Completing the square for a three-term power-law potential in five dimensions

(a) A particle in five dimensions has H = −∇² + V with V = r⁴/2 − r³/4 − 1/r (ħ²/2m = 1). E₀ is its lowest energy with angular momentum ℓ = 2. Bound E₀ from below by factorizing H, and from above by a trial state.
(b) As in (a), with V = 4r⁴ − r³/4 − 1/r.
(c) As in (a), with V = 9r⁴ − r³/4 − 1/r.

Bounds are rounded outwards (lower ones down, upper ones up). Gaps, and the percentages by which bounds miss, come from the rounded numbers as printed.

(a) Writing ψ = r²Yf(r), with Y a spherical harmonic, makes f a radial function in 9 dimensions, with ∇²f = f″ + 8f′/r and weight r⁸.

For real W(r), integrating ‖f′ + Wf‖² by parts gives H = A†A + U, with A = d/dr + W and U = V + div W − W², where div W = W′ + 8W/r (it is enough to treat f that vanish near r = 0). As A†A ≥ 0, E₀ ≥ inf U, and a number lies under U if the difference can be written with no negative term.

With W = a, U = r⁴/2 − r³/4 − a² + (8a − 1)/r, and inf U is largest near a = 2.43. For W = 2,
  div W = 16/r and W² = 4
  U = r⁴/2 − r³/4 − 4 + 15/r
  r(U − 15/2) = r⁵/2 − r⁴/4 − 23r/2 + 15 = r(r − 3/2)²(r²/2 + 5r/4 + 21/8) + (81/16)(r − 557/324)² + 791/20736 ≥ 0
so E₀ ≥ 15/2 = 7.5.

Upper bound. The mean energy of any trial state is at least E₀. The state f = e^(−a²r²/2) has ⟨rⁿ⁺²⟩/⟨rⁿ⟩ = (n + 9)/(2a²) and ⟨r⟩ = 128/(35√π·a), and kinetic energy 9a²/2. So ⟨H⟩ = 9a²/2 + 99/(8a⁴) − 32/(7√π·a³) − 32a/(35√π), which has a minimum near a = 1.29, and a = 13/10 gives E₀ ≤ 1521/200 + 123750/28561 − 32000/(15379√π) − 208/(175√π) < 10.10.

So 7.50 ≤ E₀ ≤ 10.10, a gap of 35% of the kinetic energy (7.43). Numerically (uncertified) E₀ ≈ 10.024. On the same scale the lower bound misses it by 34%, and the upper by 1.0%. In the numerical state, ⟨A†A⟩ makes up 39% of E₀ − 15/2 and ⟨U − 15/2⟩ the other 61%.

(b) With W = a, U = 4r⁴ − r³/4 − a² + (8a − 1)/r, and inf U is largest near a = 3.56. For W = 4,
  div W = 32/r and W² = 16
  U = 4r⁴ − r³/4 − 16 + 31/r
  r(U − 35/2) = 4r⁵ − r⁴/4 − 67r/2 + 31 = (r − 7/6)²(4r³ + 109r²/12 + 63r/4 + 5391/368) + (24187/2484)(r − 81/76)² ≥ 0
so E₀ ≥ 35/2 = 17.5.

With W = br² + a, U = (4 − b²)r⁴ − r³/4 − 2abr² + 10br − a² + (8a − 1)/r, and inf U is largest near a = 1.33 and b = 1.95. For W = 39r²/20 + 13/10,
  div W = 39r/2 + 52/(5r) and W² = 1521r⁴/400 + 507r²/100 + 169/100
  U = 79r⁴/400 − r³/4 − 507r²/100 + 39r/2 − 169/100 + 47/(5r)
  r(U − 1767/80) = 79r⁵/400 − r⁴/4 − 507r³/100 + 39r²/2 − 9511r/400 + 47/5 = (r − 1)²[(r − 3)²(79r/400 + 83/100) + (1/2)(r − 71/40)² + 227/640] ≥ 0
so E₀ ≥ 1767/80 > 22.08.

Upper bound. The state f = e^(−a²r²/2) has ⟨rⁿ⁺²⟩/⟨rⁿ⟩ = (n + 9)/(2a²) and ⟨r⟩ = 128/(35√π·a), and kinetic energy 9a²/2. So ⟨H⟩ = 9a²/2 + 99/a⁴ − 32/(7√π·a³) − 32a/(35√π), which has a minimum near a = 1.88, and a = 11/6 gives E₀ ≤ 121/8 + 11664/1331 − 6912/(9317√π) − 176/(105√π) < 22.53.

So 22.08 ≤ E₀ ≤ 22.53, a gap of 2.8% of the kinetic energy (15.8). Numerically (uncertified) E₀ ≈ 22.347. On the same scale the lower bounds 17.50 and 22.08 miss it by 31% and 1.7%, and the upper by 1.2%. In the numerical state, and for the last W, ⟨A†A⟩ makes up 2% of E₀ − 1767/80 and ⟨U − 1767/80⟩ the other 98%.

(c) With W = a, U = 9r⁴ − r³/4 − a² + (8a − 1)/r, and inf U is largest near a = 4.08. For W = 4,
  div W = 32/r and W² = 16
  U = 9r⁴ − r³/4 − 16 + 31/r
  r(U − 47/2) = 9r⁵ − r⁴/4 − 79r/2 + 31 = (r − 1)²(9r³ + 71r²/4 + 53r/2 + 15) + (81/4)(r − 8/9)² ≥ 0
so E₀ ≥ 47/2 = 23.5.

With W = br² + a, U = (9 − b²)r⁴ − r³/4 − 2abr² + 10br − a² + (8a − 1)/r, and inf U is largest near a = 1.54 and b = 2.94. For W = 35r²/12 + 19/12,
  div W = 175r/6 + 38/(3r) and W² = 1225r⁴/144 + 665r²/72 + 361/144
  U = 71r⁴/144 − r³/4 − 665r²/72 + 175r/6 − 361/144 + 35/(3r)
  r(U − 469/16) = 71r⁵/144 − r⁴/4 − 665r³/72 + 175r²/6 − 2291r/72 + 35/3 = (r − 1)²[(r − 2)²(71r/144 + 65/24) + 29r/48 + 1/12] + (r − 83/96)² + 23/9216 ≥ 0
so E₀ ≥ 469/16 > 29.31.

Upper bound. The state f = e^(−a²r²/2) has ⟨rⁿ⁺²⟩/⟨rⁿ⟩ = (n + 9)/(2a²) and ⟨r⟩ = 128/(35√π·a), and kinetic energy 9a²/2. So ⟨H⟩ = 9a²/2 + 891/(4a⁴) − 32/(7√π·a³) − 32a/(35√π), which has a minimum near a = 2.15, and a = 11/5 gives E₀ ≤ 1089/50 + 50625/5324 − 4000/(9317√π) − 352/(175√π) < 29.92.

So 29.31 ≤ E₀ ≤ 29.92, a gap of 2.9% of the kinetic energy (20.7). Numerically (uncertified) E₀ ≈ 29.692. On the same scale the lower bounds 23.50 and 29.31 miss it by 30% and 1.8%, and the upper by 1.1%. In the numerical state, and for the last W, ⟨A†A⟩ makes up 4% of E₀ − 469/16 and ⟨U − 469/16⟩ the other 96%.